Raising a lower bound a few operators at a time: one C–C σ bond and one unpaired electron of the ketenyl radical with its C1–C2 bond stretched to 1.65 Å

The ketenyl radical (C₂HO, SMILES [CH]=C=O, with its heavy atoms numbered from the left), with its C1–C2 bond stretched from 1.25 to 1.65 Å. We keep 3 electrons in 3 atom-centred combinations of ROHF/6-31G orbitals of the doublet, and freeze the other 18. They are 1 = sp(C1→C2), 2 = sp(C2→C1), 3 = p(C1).

Let a_p and b_p remove an up and a down electron from orbital p, and E_pq = a_p†a_q + b_p†b_q. Then H = Σ h_pq E_pq + ½ Σ (pq|rs) (E_pq E_rs − δ_qr E_ps) is defined by these rounded integrals, with h_pq = h_qp and (pq|rs) = (qp|rs) = (rs|pq). Any others are set to zero. That can drop small repulsion integrals, apart from their mean field, which we add to h. With that and the rounding, this H is only a model of the active space. Energies are in millihartree.
h11 = −1461, h22 = −1540, h33 = −1211, h12 = −376
(11|11) = 803, (11|22) = 475, (11|33) = 545, (22|22) = 797, (22|33) = 365, (33|33) = 495
(12|12) = 10, (13|13) = 59, (23|23) = 12
(11|12) = −14, (22|12) = −6, (33|12) = −12
(13|23) = 8

E₀ is the lowest energy of this finite-basis H for 3 electrons with total spin 1/2. ⟨H⟩ is linear in the moments γ_pq = ⟨E_pq⟩ and Γ(pq|rs) = ⟨E_pq E_rs⟩ − δ_qr γ_ps, the spin-free one- and two-electron reduced density matrices (RDMs). As H is real, we can take the state to be real, with γ_pq = γ_qp and Γ(pq|rs) = Γ(rs|pq) = Γ(qp|sr). Minimizing ⟨H⟩ over all values of the moments that meet a chosen set of necessary conditions is a semidefinite program, and gives a lower bound (the variational 2-RDM method, or bootstrap).

Our operators are the excitations E_pq, the triplet excitations M_pq = √6 b_p†a_q, the singlet pairs S_pq = b_q a_p + b_p a_q, the triplet pairs T_pq = √6 a_q a_p, the hole pairs S† and T†, and c_p = √2 a_p and c†. The square roots only clear fractions. Averaging a state over all directions of its spin leaves γ and Γ unchanged, so we always do so, for trial states too. Then γ and Γ determine the averages of our operators' products. Normal ordering gives
⟨E_pq†E_rs⟩ = δ_pr γ_qs + Γ(qp|rs)
⟨M_pq†M_rs⟩ = 3δ_pr γ_qs − Γ(qp|rs) − 2Γ(qs|rp)
⟨S_pq†S_rs⟩ = Γ(pr|qs) + Γ(ps|qr)
⟨T_pq†T_rs⟩ = Γ(pr|qs) − Γ(ps|qr)
For holes, add 2δ_pq w_rs + 2δ_rs w_pq − δ_ps w_rq − δ_rq w_ps to each Γ(pq|rs), where w = δ − γ.

The N-representability conditions that we impose are:
- Sum rules, two for the number of electrons and one for the total spin: R = Σ γ_pp − 3, R_pq = Σ_r Γ(pq|rr) − 2γ_pq and V = Σ Γ(pq|qp) are zero.
- Box bounds: 0 ≤ γ_pp ≤ 2, 0 ≤ Γ(pp|qq) ≤ 4, and any other γ is within ±1 and Γ within ±2.
- ⟨A†A⟩ ≥ 0 for each single operator A above.
- The square O†O has ⟨O†O⟩ ≥ 0 for every real combination O of the operators in a chosen basis, so that their moment matrix ⟨A†B⟩ is positive semidefinite. It has a block for each type of operator, and the constant 1 counts as type E. Complete blocks give the P (S, T), Q (S†, T†) and G (E, M) conditions.

This H is small enough to diagonalize, so we do that first. To make a trial state, we take the main kets of the exact lowest state, and optimize and round their amplitudes. This trial state, which we don't normalize, gives an upper bound. In its kets, pq creates the singlet pair a_p†b_q† + a_q†b_p†, pp creates a_p†b_p†, and a lone p creates a_p†.
ψ = 100|22 3⟩ + 99|12 3⟩ + 62|11 3⟩ + 7|13 2⟩
Its energy is U ≈ −3533.498, and its correlation energy, counted from the determinant of its most occupied natural orbitals, is 15.8. The orbitals hold 0.81, 1.19 and 1.00 electrons. By the gap we mean U minus the lower bound, and by a gain or loss a rise or fall of the lower bound. We also solve with complete blocks beforehand, and use that bound and E₀ to judge our progress and decide when to stop.

We start with an empty basis. The bound is then −3934.

At each step we look for single operators or small groups that would rule out the current minimizer, and shortlist them, mainly by cheap estimates that use ψ. We try each candidate by solving again, and keep the one that raises the bound most per operator. Those that we show or work through are picked afterwards: the winner, and a sample that favours large gains and violations. Choices are made before rounding, and ties or very near ties are broken arbitrarily. Gains, losses and computed bounds follow from the rounded gaps, so a very small gain or loss shows as zero. Moments, matrix entries, weights and other diagnostics are each rounded from unrounded values, so they can disagree in the last digits, or show as zero when small. Numbers are computed in floating point unless they are called proved. Proved bounds are rounded outwards, and the windows between them come from the printed numbers, as do percentages. By the minimizer we mean the optimal moments, taken near their analytic centre if they aren't unique.

The dual solution is a certificate: it writes ⟨H⟩ as the bound plus nonnegative terms, such as weighted squares. A term's slack is its value in ψ, so the slacks add up to the gap and show where the bound, or ψ, falls short. In a tight certificate, an operator's square can therefore have a large weight only if the operator nearly annihilates ψ. A certificate's split into squares isn't unique, so squares that we quote in different places can come from different splits.

Step 1. The gap is 401. We try 22 candidates, and show 12.
Terms with most slack, taking at most one from each block: 59(2 + Γ(13|13)) has 118; the square of S22† with weight 105 has 50; 16(2 + Γ(13|23)) has 32.
(a) The minimizer has Γ(13|13) = −2 (0.00 in ψ; coefficient 59 in ⟨H⟩, counting every term with this moment), Γ(13|23) = −2 (0.00 in ψ; coefficient 16 in ⟨H⟩), Γ(13|32) = −2 (−0.49 in ψ; coefficient 16 in ⟨H⟩), γ11 = 1, γ33 = 1, Γ(13|31) = −1 and Γ(23|32) = 0. For O = E13 + E31 + 0.9 E23,
⟨O†O⟩ = [γ33 + Γ(13|31)] + [γ11 + Γ(13|31)] + 0.81[γ33 + Γ(23|32)] + 2Γ(13|13) + 1.8Γ(13|32) + 1.8Γ(13|23) = 0.00 + 0.00 + 0.81 − 4.00 − 3.60 − 3.60 = −10.39, against 0.4 in ψ.
Adding E13, E23 and E31 would constrain Γ(13|13), Γ(13|23) and Γ(13|32), whose box-bound terms have slack 118 + 32 + 24 = 174. They gain 160.
(b) The minimizer has Γ(11|22) = 1, Γ(12|21) = 1 and Γ(33|33) = 0. For O = S33 + 0.8 S12,
⟨O†O⟩ = 2Γ(33|33) + 0.64[Γ(11|22) + Γ(12|21)] + 3.2Γ(13|23) = 0.00 + 1.28 − 6.40 = −5.12, against 0.73 in ψ.
Adding S12 and S33 would constrain Γ(13|23), whose box-bound term has slack 32. They gain 31.
(c) The minimizer has Γ(11|11) = 0. For O = S11 + S33,
⟨O†O⟩ = 2Γ(11|11) + 2Γ(33|33) + 4Γ(13|13) = 0.00 + 0.00 − 8.00 = −8.00, against 0.48 in ψ.
Adding S11 and S33 would constrain Γ(13|13), whose box-bound term has slack 118. They gain 118.
Gains from other candidates: E13, E23 and E32 → 66; E13 and E31 → 96; M13, M23 and M31 → 122; M21 and M22 → 32; S11, S22 and S33 → 162; S11†, S22† and S33† → 162; S11† and S33† → 118; S12† and S22† → 36; S12†, S22† and S33† → 91.
We keep S11 and S33.

Step 2. The gap is 282.5. We try 22 candidates.
Terms with most slack: the square of S22† with weight 102 has 49; 16(2 + Γ(13|23)) has 32; 785(1 − γ12) has 30.
The off-diagonal moments that lower the minimizer's energy most, relative to ψ, are Γ(11|12) = 2 (0.37 in ψ; coefficient −28 in ⟨H⟩), Γ(13|23) = −2 (0.00 in ψ; coefficient 16 in ⟨H⟩), Γ(13|31) = −1 (−0.46 in ψ; coefficient 59 in ⟨H⟩) and γ12 = 1 (0.96 in ψ; coefficient −752 in ⟨H⟩).
As a check, we then solve for each operator not yet in block S, with these gains: S12 → 60.1; S13 → 0.0; S22 → 44.0; S23 → 0.0.
The best of these is also the best of our candidates. We keep S12, which takes a singlet pair from sp(C1→C2) and sp(C2→C1). The operator S12 − 1.2 S11 takes an electron from the antibonding combination of sp(C2→C1) and sp(C1→C2), φ2 − 1.2φ1 (where φ_p is orbital p), which holds only 0.019 electrons. So its square averages to only 0.055 in ψ, against 1.1 for S12 alone. The new certificate has S12 in the square of S11 − S33 − 0.48 S12, with weight 8.3, and its cross terms with S12 supply −16 of the coefficient −28 of Γ(11|12) in ⟨H⟩.

In tables, O combines the new operators, and perhaps some already in the basis, so that its square has a negative average at the minimizer.

Step 3. The gap is 222.4. We try 22 candidates, and show 9.
The minimizer has Γ(13|32) = −2 (−0.49 in ψ; coefficient 16 in ⟨H⟩), Γ(12|33) = 2 (0.96 in ψ; coefficient −24 in ⟨H⟩), Γ(11|33) = 0.94, Γ(13|31) = −0.94, Γ(22|33) = 0.94 and Γ(23|32) = 0. For O = T23 − 0.9 T13,
⟨O†O⟩ = [Γ(22|33) − Γ(23|32)] + 0.81[Γ(11|33) − Γ(13|31)] − 1.8[Γ(12|33) − Γ(13|32)] = 0.94 + 1.52 − 7.20 = −4.74, against 0.13 in ψ.
Adding T13 and T23 would constrain Γ(13|32) and Γ(12|33), whose box-bound terms have slack 24 + 12 = 36. They gain 32.7.
Other candidates:
add | O | ⟨O†O⟩ | in ψ | gain
1, E12, E21 | E12 + E21 − 1 | −3.2 | 1.1 | 20.6
E13, E23 | E13 + 0.8 E23 | −2.5 | 0.05 | 28.2
E21, E33 | E33 − 0.8 E21 | −0.93 | 0.34 | 6.9
M12, M21 | M12 − M21 | −12 | 4.9 | 20.0
S22 | S11 + S22 | −7.9 | 3.3 | 45.1
S11†, S12†, S22† | S11† + S22† + 0.6 S12† | −12 | 1.4 | 45.8
S13†, S23† | S13† + 0.6 S23† | −0.85 | 0.11 | 14.8
S22†, S33† | S22† + S33† | −7.8 | 0.48 | 24.0
We keep S22, which takes a singlet pair from sp(C2→C1). The new certificate has S22 in the square of S22 + 0.18 S33 + 0.15 S12 + 0.15 S11, with weight 17, and its cross terms with S22 supply all of the coefficient 12 of Γ(23|23) in ⟨H⟩.

Step 4. The gap is 177.3. We try 22 candidates, and show 7.
Terms with most slack: the square of S11 + 0.84 S22 + 0.64 S33 + 0.12 S12 with weight 16 has 49; the square of S22† with weight 92 has 44.
Off the diagonal, the energy is lowered most by Γ(13|31) = −0.96 (−0.46 in ψ; coefficient 59 in ⟨H⟩), γ12 = 1 (0.96 in ψ; coefficient −752 in ⟨H⟩) and Γ(12|33) = 2 (0.96 in ψ; coefficient −24 in ⟨H⟩).
The minimizer has Γ(13|32) = −2 (−0.49 in ψ; coefficient 16 in ⟨H⟩). For A = S13† and B = S23†,
⟨A†A⟩ = 2 − γ11 − γ33 + Γ(11|33) + Γ(13|31) = 0.01
⟨A†B⟩ = −γ12 + Γ(12|33) + Γ(13|32) = −1, ⟨B†B⟩ = 2 − γ22 − γ33 + Γ(22|33) + Γ(23|32) = 0.94
So O = A + 0.6B has ⟨O†O⟩ = −0.85, against 0.11 in ψ.
Adding S13† and S23† gains 14.2.
Other candidates:
add | O | ⟨O†O⟩ | in ψ | gain
E13, E23 | E13 + 0.8 E23 | −2.6 | 0.05 | 28.9
M13, M23 | M23 + 0.8 M13 | −0.87 | 0.041 | 2.2
M21, M22 | M21 − 0.7 M22 | −3.3 | 0.01 | 41.5
S11†, S12†, S22† | S22† + 0.9 S12† + 0.8 S11† | −5.0 | 0.39 | 66.4
S12†, S22† | S22† + 0.7 S12† | −2.2 | <0.01 | 47.8
T13, T23 | T23 − 0.9 T13 | −4.7 | 0.13 | 39.5
We keep S12† and S22†. The operator S12† + 1.2 S22† puts an electron into the bonding combination of sp(C1→C2) and sp(C2→C1), φ1 + 1.2φ2, which already holds 1.98 electrons. So its square averages to only 0.055 in ψ, against 1.1 for S12† alone. The new certificate has S12† in the square of S22† + 0.34 S12†, with weight 81.

Step 5. The gap is 129.5. We try 20 candidates, and show 10.
Terms with most slack: 690(1 − γ12) has 26; 16(2 + Γ(13|32)) has 24; the square of S11 + 0.76 S33 + 0.31 S22 − 0.14 S12 with weight 26 has 21.
(a) The minimizer has Γ(13|32) = −2 (−0.49 in ψ; coefficient 16 in ⟨H⟩). For A = S13† and B = S23†,
⟨A†A⟩ = 2 − γ11 − γ33 + Γ(11|33) + Γ(13|31) = 0.30
⟨A†B⟩ = −γ12 + Γ(12|33) + Γ(13|32) = −1.86, ⟨B†B⟩ = 2 − γ22 − γ33 + Γ(22|33) + Γ(23|32) = 0.52
So O = A + 0.9B has ⟨O†O⟩ = −2.6, against 0.03 in ψ.
Adding S13† and S23† gains 22.4, though neither helps alone.
(b) The minimizer has Γ(11|22) = 1.31 (0.57 in ψ), Γ(12|22) = 0.76 (0.59 in ψ; coefficient −12 in ⟨H⟩), γ22 = 1.30, Γ(12|21) = 0.40 and Γ(22|22) = 0.67. For O = M12 + 0.8 M22,
⟨O†O⟩ = [3γ22 − 2Γ(11|22) − Γ(12|21)] + 0.64[3γ22 − 3Γ(22|22)] − 4.8Γ(12|22) = 0.88 + 1.21 − 3.65 = −1.56, against 0.11 in ψ.
Adding M12 and M22 gains 49.0.
(c) The minimizer has γ11 = 1.01 (0.81 in ψ) and Γ(11|12) = 0.10 (0.37 in ψ; coefficient −28 in ⟨H⟩). For A = S11† and B = S12†,
⟨A†A⟩ = 4 − 4γ11 + 2Γ(11|11) = 0
⟨A†B⟩ = −2γ12 + 2Γ(11|12) = −1.80, ⟨B†B⟩ = 2 − γ11 − γ22 + Γ(11|22) + Γ(12|21) = 1.41
So O = A + 0.7B has ⟨O†O⟩ = −1.8, against 0.14 in ψ.
Adding S11† gains 18.6.
Gains from other candidates: E13 and E23 → 30.6; E21 and E22 → 3.0; E21 and E33 → 0.2; M12 and M21 → 0.5; M31 and M32 → 0.6; S13 and S23 → 11.9; T13 and T23 → 33.1.
We keep M12 and M22. The operator M12 + 1.2 M22 puts an electron into the bonding combination of sp(C1→C2) and sp(C2→C1), φ1 + 1.2φ2, which already holds 1.98 electrons. So its square averages to only 0.054 in ψ, against 1.9 for M12 alone. The new certificate has M12 in the square of M12 + 0.98 M22, with weight 68.

Step 6. The gap is 80.5. We try 20 candidates, and show 10.
(a) The minimizer has Γ(13|32) = −2 (−0.49 in ψ; coefficient 16 in ⟨H⟩), γ33 = 1.19, Γ(13|31) = −0.66 and Γ(23|32) = −0.53. For O = E13 + E23,
⟨O†O⟩ = [γ33 + Γ(13|31)] + [γ33 + Γ(23|32)] + 2Γ(13|32) = 0.53 + 0.66 − 4.00 = −2.81, against 0.02 in ψ.
Adding E13 and E23 would constrain Γ(13|32), whose box-bound term has slack 24. They gain 22.5.
(b) The minimizer has γ11 = 0.66 (0.81 in ψ), γ12 = 1 (0.96 in ψ; coefficient −752 in ⟨H⟩), γ22 = 1.15, Γ(11|22) = 0.59, Γ(12|21) = 0.59, Γ(12|22) = 0.57 and Γ(22|22) = 0.56. For O = M21 − 0.6 M22,
⟨O†O⟩ = [3γ11 − 2Γ(11|22) − Γ(12|21)] + 0.36[3γ22 − 3Γ(22|22)] − 1.2[3γ12 − 3Γ(12|22)] = 0.21 + 0.64 − 1.55 = −0.70, against 0.011 in ψ.
Adding M21 would constrain γ12, whose box-bound term has slack 12. It gains 33.5.
(c) The minimizer has Γ(12|33) = 1.21 and Γ(33|33) = 0.57. For O = M12 − M33,
⟨O†O⟩ = [3γ22 − 2Γ(11|22) − Γ(12|21)] + [3γ33 − 3Γ(33|33)] + 2[Γ(12|33) + 2Γ(13|32)] = 1.68 + 1.86 − 5.58 = −2.04, against 4.8 in ψ.
Adding M33 would constrain Γ(13|32), whose box-bound term has slack 24. It gains 18.2.
Gains from other candidates: E11 and E12 → 1.2; E31 and E32 → 15.2; M21 and M33 → 63.8; S11† → 9.6; S33† → 11.8; T13 and T23 → 27.3; c1 and c2 → 20.7.
We keep M21, which moves an electron from sp(C1→C2) to sp(C2→C1) and flips its spin. The operator M21 − 0.8 M22 takes an electron from the antibonding combination of sp(C1→C2) and sp(C2→C1), φ1 − 0.8φ2, which holds only 0.019 electrons. So its square averages to only 0.048 in ψ, against 0.72 for M21 alone. The new certificate has M21 in the square of M21 − 0.67 M22, with weight 123, and its cross terms with M21 supply −497 of the coefficient −752 of γ12 in ⟨H⟩.

Step 7. The gap is 47.0. We try 10 candidates, and show 7.
Slack in each block or other part of the certificate, leaving out any that rounds to zero: box bounds 24.1, single operators 16.2, M 1.7, S 4.9, S† 0.1.
Terms with most slack: 16(2 + Γ(13|32)) has 24; the square of S13 with weight 47 has 16; the square of S33 + 0.27 S22 + 0.23 S11 − 0.17 S12 with weight 64 has 5.
Off the diagonal, the energy is lowered most by Γ(13|32) = −2 (−0.49 in ψ; coefficient 16 in ⟨H⟩), Γ(13|31) = −0.79 (−0.46 in ψ; coefficient 59 in ⟨H⟩), Γ(13|13) = −0.11 (0.00 in ψ; coefficient 59 in ⟨H⟩) and γ12 = 0.969 (0.962 in ψ; coefficient −752 in ⟨H⟩).
The minimizer has Γ(13|32) = −2 (−0.49 in ψ; coefficient 16 in ⟨H⟩), γ33 = 1, Γ(13|31) = −0.79 and Γ(23|32) = −0.25. For O = E13 + 0.9 E23,
⟨O†O⟩ = [γ33 + Γ(13|31)] + 0.81[γ33 + Γ(23|32)] + 1.8Γ(13|32) = 0.21 + 0.61 − 3.60 = −2.78, against 0.03 in ψ.
Adding E13 and E23 would constrain Γ(13|32), whose box-bound term has slack 24.1. They gain 25.6.
Other candidates:
add | O | ⟨O†O⟩ | in ψ | gain
E31, E32 | E31 + 0.7 E32 | −1.0 | 1.3 | 13.0
M11 | M11 + M22 | −0.12 | 0.018 | 1.9
M33 | M21 − 0.9 M33 + 0.8 M12 | −7.5 | 2.4 | 30.3
S13†, S23† | S13† + 0.9 S23† | −2.8 | 0.03 | 26.1
S33† | S33† + 0.9 S22† + 0.6 S12† | −0.81 | <0.001 | 4.9
T13, T23 | T13 − T23 | −2.9 | 0.08 | 23.5
We keep M33, which flips the spin in p(C1). The new certificate has M33 in the square of M22 − 0.92 M21 + 0.37 M12 + 0.07 M33, with weight 103, and its cross terms with M33 supply all of the coefficient 16 of Γ(13|32) in ⟨H⟩.

If a square averages to −v at the minimizer, forcing it up to zero should raise the bound by about kv²/2, where k is its stiffness. A new operator often gains more than that, since it allows other squares too. One extra solve gives the stiffness of every square: 1/k = gᵀ(∇²Φ)⁻¹g, where g is the gradient of that average with respect to the independent moments, and Φ = −μ Σ log det is the interior-point solver's barrier, summed over the blocks and scalar inequalities, at the central path's point with μ = gap/200. These estimates can be a poor guide, so we leave them out at steps where box bounds account for much of the gap, and out of a step's table, or its set of worked examples, if that has an estimate far above the gap.

Step 8. The gap is 16.70. We try 10 candidates, and show 7.
Slack by part: single operators 6.3, M 1.1, S 9.2, S† 0.1.
(a) The minimizer has Γ(11|11) = 0.43 (0.24 in ψ), γ11 = 0.83, γ12 = 0.968, γ22 = 1.17, Γ(11|12) = 0.385, Γ(11|22) = 0.57 and Γ(12|21) = 0.57. For O = M11 − 0.8 M12,
⟨O†O⟩ = [3γ11 − 3Γ(11|11)] + 0.64[3γ22 − 2Γ(11|22) − Γ(12|21)] − 1.6[3γ12 − 3Γ(11|12)] = 1.20 + 1.15 − 2.80 = −0.45, against 0.055 in ψ.
Adding M11 would give the enlarged matrix the lowest eigenvalue −0.46, whose eigenvector's square has stiffness 190, which suggests a gain of 20, except that a gain can't exceed the gap. It gains 13.06.
(b) The minimizer has Γ(13|31) = −0.66 (−0.46 in ψ; coefficient 59 in ⟨H⟩), γ33 = 1.00, Γ(13|32) = −0.50 and Γ(23|32) = −0.51. For O = E13 + 0.9 E23,
⟨O†O⟩ = [γ33 + Γ(13|31)] + 0.81[γ33 + Γ(23|32)] + 1.8Γ(13|32) = 0.340 + 0.397 − 0.900 = −0.163, against 0.027 in ψ.
Adding E13 and E23 would give eigenvalue −0.088 and stiffness 500, so we expect 1.9. They gain 2.49.
(c) The minimizer has Γ(23|23) = −0.29 (0.00 in ψ; coefficient 12 in ⟨H⟩) and Γ(13|23) = −0.28 (0.00 in ψ; coefficient 16 in ⟨H⟩). For A = S22†, B = S33† and C = S12†,
⟨A†A⟩ = 4 − 4γ22 + 2Γ(22|22) = 0.51
⟨A†B⟩ = 2Γ(23|23) = −0.57, ⟨B†B⟩ = 4 − 4γ33 + 2Γ(33|33) = 0.34
⟨A†C⟩ = −2γ12 + 2Γ(12|22) = −0.76, ⟨B†C⟩ = 2Γ(13|23) = −0.56, ⟨C†C⟩ = 2 − γ11 − γ22 + Γ(11|22) + Γ(12|21) = 1.14
So O = A + B + 0.7C has ⟨O†O⟩ = −1.6, against less than 0.01 in ψ.
Adding S33† would give eigenvalue −0.64 and stiffness 140, so we expect 29, except that a gain can't exceed the gap. It gains 12.64.
Gains from other candidates: E13, E23 and E31 → 9.85; E13, E23 and E32 → 8.26; E13 and E31 → 0.25; S13 and S23 → 6.94.
We keep M11, which flips the spin in sp(C1→C2). The operator M11 − 0.8 M12 takes an electron from the antibonding combination of sp(C1→C2) and sp(C2→C1), φ1 − 0.8φ2, which holds only 0.019 electrons. So its square averages to only 0.055 in ψ, against 1.7 for M11 alone. The new certificate has M11 in the square of M21 + 0.82 M11 − 0.77 M12 − 0.64 M22 + …, with weight 98, and its cross terms with M11 supply −374 of the coefficient −752 of γ12 in ⟨H⟩.

Step 9. The gap is 3.64. We try 7 candidates, and show 5.
Terms with most slack: the square of S33 + 0.11 S11 + 0.07 S22 + … with weight 104 has 3.1.
Off the diagonal, the energy is lowered most by Γ(13|13) = −0.06 (0.00 in ψ; coefficient 59 in ⟨H⟩), Γ(13|23) = −0.09 (0.00 in ψ; coefficient 16 in ⟨H⟩), Γ(23|23) = −0.10 (0.00 in ψ; coefficient 12 in ⟨H⟩) and Γ(13|31) = −0.482 (−0.464 in ψ; coefficient 59 in ⟨H⟩).
add | lowest eigenvector of the enlarged matrix | eigenvalue −v | eigenvector's square in ψ | k | kv²/2 | gain
E13, E23, E31 | 0.7 E23 + 0.7 E13 + 0.3 E31 | −0.022 | 0.036 | 640 | 0.15 | 0.16
E13, E23, E32 | 0.7 E23 + 0.7 E13 + 0.2 E32 | −0.015 | 0.031 | 620 | 0.07 | 0.07
M13, M23, M31 | 0.8 M23 + 0.6 M13 − 0.2 M31 | −0.039 | 0.094 | 290 | 0.22 | 0.25
M13, M23, M32 | 0.8 M23 + 0.6 M13 − 0.2 M32 | −0.049 | 0.11 | 230 | 0.28 | 0.32
S33† | 0.7 S33† + 0.6 S22† + 0.4 S12† | −0.24 | 0.001 | 110 | 3.2 | 3.04
We keep S33†, which puts a singlet pair into p(C1). The new certificate has S33† in the square of S22† + 0.65 S12† + 0.52 S33†, with weight 19.

With 12 operators added, the bound is −3534.093 and the gap is 0.595. We stop here, because little is left to gain in this way.

To judge what completing one block would gain, we can add up kv²/2 over the negative eigenvectors that it would have at the last minimizer:
block | lowest eigenvalue | Σ kv²/2 | gain
E | 0 | 0 | 0.000
M | 0 | 0 | 0.000
S | 0 | 0 | 0.000
S† | −0.0022 | 0.065 | 0.078
T | 0.0052 | 0 | 0.000
T† | 0.0017 | 0 | 0.000
Completing every block, which gives all of P, Q and G, would leave a gap of 0.517. Adding the T1 and T2 conditions as well, ⟨O†O + OO†⟩ ≥ 0 for every cubic O, would leave 0.010.

To see which of the first 8 choices still matter, we take each out of the final basis in turn:
operators | gain when added | loss if removed now
S11, S33 | 118 | 118.5
S12 | 60.1 | 0.647
S22 | 45.1 | 2.041
S12†, S22† | 47.8 | 8.01
M12, M22 | 49.0 | 102.6
M21 | 33.5 | 24.30
M33 | 30.3 | 41.5
M11 | 13.06 | 3.46

For a proof in whole numbers, we take the conditions that we chose, and leave out operators or split blocks wherever that loses little. We then search for whole numbers near their sum-of-squares certificate for 20⟨H⟩, by lattice reduction and simulated annealing. Each Gram matrix Z below is given by its lower triangle. It is positive semidefinite, since in Gaussian elimination every pivot is positive, and so Σ Z_AB ⟨A†B⟩ ≥ 0.

M21: 3249
M12: −644 1765
M11: 1543 −1267 1321
M22: −1241 995 −1005 841
M33: −188 108 −131 104 14
Pivots: 3249, 1637, 24, 0.22, 0.06

S33: 1534
S22: −131 1133
S11: 295 −916 805
S12: −45 −587 434 330
Pivots: 1534, 1122, 41, 0.29

S22†: 487
S12†: 318 208
S33†: 191 125 121
Pivots: 487, 0.35, 46

Sum rules: −22612 R + 10055 R11 − 640 R12 + 6925 R22 + 583 R33 + 328 V
Subtract the averages of all these from 20⟨H⟩. For example, these coefficients of 20⟨H⟩ split as follows:
γ12: −15040 = −15048 (M) − 1272 (S†) + 1280 (sum rules)
Γ(11|12): −560 = −1656 (M) + 1736 (S) − 640 (sum rules)
Γ(12|22): −240 = 1476 (M) − 2348 (S) + 1272 (S†) − 640 (sum rules)
Γ(12|33): −480 = 160 (M) − 640 (sum rules)
Γ(13|31): 1180 = 524 (M) + 656 (sum rules)
Γ(13|32): 320 = 320 (M)
The remainder is −70684 + 771Γ(33|33), which by the box bounds is at least −70684.
So E₀ ≥ −70684/20. The computed bound was −3534.093, so this shorter proof gives up 0.107.

With the trial state, we have proved −3534.200 ≤ E₀ ≤ −3533.498, a window of 0.702, or 4.4% of ψ's correlation energy. Our earlier diagonalization gave E₀ ≈ −3533.509, so the lower bound is off by 0.691 and the upper by 0.011.